Proving Temple's hypothesis for ¹A₁′, ³E′ and ¹E′ in two electrons on six charges 1/2 (triangle with its midpoints, R = 3 bohr)

Two electrons move in the continuum around fixed point charges: X(1), X(2) and X(3) form an equilateral triangle of side 2R, and X(4), X(5) and X(6) are the midpoints of the sides opposite them, in that order, where R = 3. In atomic units Ĥ = h₁ + h₂ + 1/r₁₂, with h = −∇²/2 − (1/2)/r_X(1) − (1/2)/r_X(2) − (1/2)/r_X(3) − (1/2)/r_X(4) − (1/2)/r_X(5) − (1/2)/r_X(6). Energies omit the Coulomb energy among the centres, 9·(1/4)/3 + 3·(1/4)/5.196 + 3·(1/4)/6 ≈ 1.019. The point group is D3h, with X(1) at (3.46, 0, 0) and X(4) at (−1.73, 0, 0) and the others placed by symmetry. In each of the sectors ¹A₁′ (totally symmetric), ³E′ (transforming like x) and ¹E′, the levels are E₀ ≤ E₁ ≤ …, with each multiplet counted once. How much repulsion must a bound on E₁ keep for Temple's inequality to bound E₀?

Bounds are rounded outwards (lower ones and ρ down, upper ones up). Gaps and widths come from the printed numbers, and the gaps are rounded up.

For a normalized ψ of K symmetrized correlated Gaussians, λ = ⟨Ĥ⟩ is an upper bound and r = (Ĥ − λ)ψ is the residual. If λ < ρ ≤ E₁, then (Ĥ − E₀)(Ĥ − ρ) ≥ 0, which gives Temple's E₀ ≥ λ − ‖r‖²/(ρ − λ). Even with half its kinetic energy, h is certified to stay above −1.12. So with T the electrons' kinetic energy and any s > 0, Ĥ + c ≥ (T + s)/2 for c = 2.24 + s/2. Dividing the product by Ĥ + c discounts the residual's short wavelengths, and gives the weighted bound E₀ ≥ λ − μ(ρ + c)/(ρ − λ) for a certified μ ≥ 2⟨r|(T + s)⁻¹|r⟩. Both norms are rounded up far enough to cover the rounding of λ.

The states of h below −0.216 are counted by the eigenvalues above 1 of its Birman–Schwinger kernel. Expanding that in 1224 Sturmians, with a bound on the rest, shows that eigenvalue number 29 is at most 0.965, so there are only 28: 6×a₁′ + 6×e′ + 3×a₂″ + 3×e″ + a₂′. Gaussian orbitals |i⟩ approximate those, and 3×a₁′ + a₂′ + 2×e′ + e″ more, marked °, allow for correlation. Bounds on their residuals prove h ≥ Σ eᵢ|i⟩⟨i| − 0.216(1 − P), where P projects on all 38. These are the main ones used below, with their radius about the centre of charge, their mean inverse distance from each kind of centre (which shows where they sit) and their e:

orbital | √⟨r²⟩ | ⟨1/r_X(1)⟩ | ⟨1/r_X(4)⟩ | e
1a₁′ | 2.38 | 0.30 | 0.49 | −0.9480
1e′ | 3.26 | 0.32 | 0.39 | −0.7273
2a₁′ | 4.41 | 0.30 | 0.30 | −0.5270
2e′ | 4.1 | 0.30 | 0.32 | −0.5093
3a₁′ | 5.1 | 0.21 | 0.22 | −0.3992
3e′ | 6.1 | 0.19 | 0.23 | −0.3714
4a₁′ | 5.9 | 0.21 | 0.21 | −0.3217
7e′° | 6.3 | 0.26 | 0.32 | −0.1285

Without repulsion a configuration has its bare energy, the sum of its e. A state with an electron outside P is only known to lie above −0.9480 − 0.216 = −1.1640, a ceiling on every bound from these orbitals. Bazley's projection restores part of the repulsion: by Cauchy–Schwarz, 1/r₁₂ is at least the operator that is (Q r₁₂ Q)⁻¹ on a set Q of configurations and 0 elsewhere, so that replacement lowers every level. A bound is set either by an eigenvalue of the matrix inside Q or by something left outside. Q starts from the lowest two configurations. Each later step adds the lowest one outside if that holds the bound down, and otherwise the one that gains most at that step. The first few give a certificate: with their bare energies D on a diagonal and a rounded matrix M ≥ Q r₁₂ Q, completing squares in D + M⁻¹ − x leaves as many negative ones as there are eigenvalues below x. That is done with the exact M⁻¹ and shown rounded, without terms under 0.0005, and rounding M and x can leave it a little below the table's row for the same configurations. The conclusions use each table's last row, and not these short certificates. Each table also shows how far below λ the two bounds on E₀ fall with that ρ, rounded up.

¹A₁′ has 9·10/2 (a₁′⊗a₁′) + 8·9/2 (e′⊗e′) + 3·4/2 (a₂″⊗a₂″) + 4·5/2 (e″⊗e″) + 2·3/2 (a₂′⊗a₂′) = 100 configurations. With K = 128 (47 s), λ = −1.54828480, ‖r‖² = 0.00165, s = 0.5, c = 2.49 and μ = 2.36×10⁻⁶.

added to Q | its bare energy | ρ set by | ρ | ρ − λ | Temple gap | weighted gap
nothing |  | 1a₁′ 2a₁′ | −1.475 | 0.07328480 | 0.0226 | 0.00003269
(1a₁′)² | −0.9480 − 0.9480 = −1.8960 | 1a₁′ 2a₁′ | −1.475 | 0.07328480 | 0.0226 | 0.00003269
1a₁′ 2a₁′ | −0.9480 − 0.5270 = −1.4750 | (1e′)² | −1.455 | 0.09328480 | 0.0177 | 0.00002619
(1e′)² | −0.7273 − 0.7273 = −1.4546 | 1a₁′ 3a₁′ | −1.348 | 0.20028480 | 0.00824 | 0.00001346
1a₁′ 3a₁′ | −0.9480 − 0.3992 = −1.3472 | 1a₁′ 4a₁′ | −1.270 | 0.27828480 | 0.00593 | 0.00001035
1a₁′ 4a₁′ | −0.9480 − 0.3217 = −1.2697 | Q's matrix | −1.239 | 0.30928480 | 0.00534 | 0.00000955
1e′ 3e′ | −0.7273 − 0.3714 = −1.0987 | 1e′ 2e′ | −1.237 | 0.31128480 | 0.00531 | 0.00000950
all 100 |  | Q's matrix | −1.223 | 0.32528480 | 0.00508 | 0.00000920

Dropping the repulsion already gives ρ > λ. For the first three, with x = −1.24:

rows of M | rows of M⁻¹, to four decimals | diagonal of D + M⁻¹ − x
3.09  −0.85  0.83 | 0.3550  0.0550  −0.0604 | −0.3010
−0.85  4.51  −0.89 | 0.0550  0.2402  0.0413 | 0.0052
0.83  −0.89  4.07 | −0.0604  0.0413  0.2670 | 0.0524

The quadratic form is about −0.301(v₁ − 0.183v₂ + 0.201v₃)² + 0.0646(v₃ + 0.469v₂)² + 0.0011v₂². Outside Q nothing is below 1a₁′ 3a₁′ at −1.3472, so E₁ ≥ −1.3472.

³E′ has 9·8 (a₁′⊗e′) + 8·7/2 (e′⊗e′) + 8·2 (e′⊗a₂′) + 3·4 (a₂″⊗e″) + 4·3/2 (e″⊗e″) = 134 configurations. With K = 128 (38 s), λ = −1.4296365, ‖r‖² = 0.00294, s = 0.5, c = 2.49 and μ = 1.13×10⁻⁵.

added to Q | its bare energy | ρ set by | ρ | ρ − λ | Temple gap | weighted gap
nothing |  | 1a₁′ 2e′ | −1.458 | −0.0283635 | no bound | no bound
1a₁′ 1e′ | −0.9480 − 0.7273 = −1.6753 | Q's matrix | −1.444 | −0.0143635 | no bound | no bound
1a₁′ 2e′ | −0.9480 − 0.5093 = −1.4573 | 1a₁′ 3e′ | −1.320 | 0.1096365 | 0.0269 | 0.0001206
1a₁′ 3e′ | −0.9480 − 0.3714 = −1.3194 | 1e′ 2a₁′ | −1.255 | 0.1746365 | 0.0169 | 0.0000800
1e′ 2a₁′ | −0.7273 − 0.5270 = −1.2543 | 1e′ 2e′ | −1.237 | 0.1926365 | 0.0153 | 0.0000736
1e′ 2e′ | −0.7273 − 0.5093 = −1.2366 | Q's matrix | −1.232 | 0.1976365 | 0.0149 | 0.0000720
1a₁′ 7e′° | −0.9480 − 0.1285 = −1.0765 | Q's matrix | −1.231 | 0.1986365 | 0.0149 | 0.0000717
all 134 |  | Q's matrix | −1.224 | 0.2056365 | 0.0143 | 0.0000696

In this order it takes two configurations to lift ρ above λ. For the first three, with x = −1.233:

rows of M | rows of M⁻¹, to four decimals | diagonal of D + M⁻¹ − x
4.32  −0.23  −0.65 | 0.2359  0.0124  0.0249 | −0.2064
−0.23  4.46  −0.04 | 0.0124  0.2249  0.0028 | 0.0006
−0.65  −0.04  6.17 | 0.0249  0.0028  0.1647 | 0.0783

The quadratic form is about −0.206(v₁ − 0.060v₂ − 0.121v₃)² + 0.0813(v₃ + 0.052v₂)² + 0.0011v₂². Outside Q nothing is below 1e′ 2a₁′ at −1.2543, so E₁ ≥ −1.2543.

¹E′ has 9·8 (a₁′⊗e′) + 8·9/2 (e′⊗e′) + 8·2 (e′⊗a₂′) + 3·4 (a₂″⊗e″) + 4·5/2 (e″⊗e″) = 146 configurations. With K = 128 (39 s), λ = −1.342232, ‖r‖² = 0.00473, s = 0.5, c = 2.49 and μ = 2.73×10⁻⁵.

added to Q | its bare energy | ρ set by | ρ | ρ − λ | Temple gap | weighted gap
nothing |  | 1a₁′ 2e′ | −1.458 | −0.115768 | no bound | no bound
1a₁′ 1e′ | −0.9480 − 0.7273 = −1.6753 | (1e′)² | −1.455 | −0.112768 | no bound | no bound
1a₁′ 2e′ | −0.9480 − 0.5093 = −1.4573 | Q's matrix | −1.360 | −0.017768 | no bound | no bound
(1e′)² | −0.7273 − 0.7273 = −1.4546 | 1a₁′ 3e′ | −1.320 | 0.022232 | 0.213 | 0.001437
1a₁′ 3e′ | −0.9480 − 0.3714 = −1.3194 | Q's matrix | −1.259 | 0.083232 | 0.0569 | 0.000404
2a₁′ 2e′ | −0.5270 − 0.5093 = −1.0363 | Q's matrix | −1.256 | 0.086232 | 0.0549 | 0.000391
1e′ 3e′ | −0.7273 − 0.3714 = −1.0987 | 1e′ 2a₁′ | −1.255 | 0.087232 | 0.0543 | 0.000387
all 146 |  | Q's matrix | −1.250 | 0.092232 | 0.0513 | 0.000368

In this order it takes three configurations to lift ρ above λ. For the first three, with x = −1.259:

rows of M | rows of M⁻¹, to four decimals | diagonal of D + M⁻¹ − x
3.15  −0.36  0.24 | 0.3211  0.0238  −0.0126 | −0.0952
−0.36  4.33  −1.00 | 0.0238  0.2460  0.0567 | 0.0477
0.24  −1.00  4.24 | −0.0126  0.0567  0.2499 | 0.0543

The quadratic form is about −0.0952(v₁ − 0.250v₂ + 0.132v₃)² + 0.0560(v₃ + 0.956v₂)² + 0.0025v₂². Outside Q nothing is below 1a₁′ 3e′ at −1.3194, so E₁ ≥ −1.3194.

Below, E₀ is enclosed by λ and the smallest gap. Separate Ritz calculations bound E₁ from above. The width of E₀'s enclosure is given relative to the ionization energy (the ion's ground energy, from a separate trial function, less this level's upper bound: −0.948 + 1.548 = 0.600 for ¹A₁′, −0.948 + 1.429 = 0.481 for ³E′, −0.948 + 1.342 = 0.394 for ¹E′).

sector | leading configurations of E₀ → E₁ (uncertified) | E₀ | width | E₁ | E₁ − E₀
¹A₁′ | (1a₁′)² (88%) → 1a₁′ 2a₁′ (66%) | [−1.54829400, −1.54828480] | 0.0015% | [−1.223, −1.213] | [0.325, 0.336]
³E′ | 1a₁′ 1e′ (95%) → 1a₁′ 2e′ (91%) | [−1.4297061, −1.4296365] | 0.014% | [−1.224, −1.219] | [0.205, 0.211]
¹E′ | 1a₁′ 1e′ (78%) → 1a₁′ 2e′ (43%) | [−1.342600, −1.342232] | 0.093% | [−1.25, −1.246] | [0.092, 0.097]

The second Ritz value of ψ's Gaussians, −1.206 in ¹A₁′, −1.208 in ³E′ and −1.235 in ¹E′, is above E₁ and would be a false ρ. The lowest triplet is ³E′, as the same methods give ³A₂″ ≥ −1.2704, ³A₁′ ≥ −1.2567, ³A₂′ ≥ −1.2176 and at least −1.1640 in every other sector.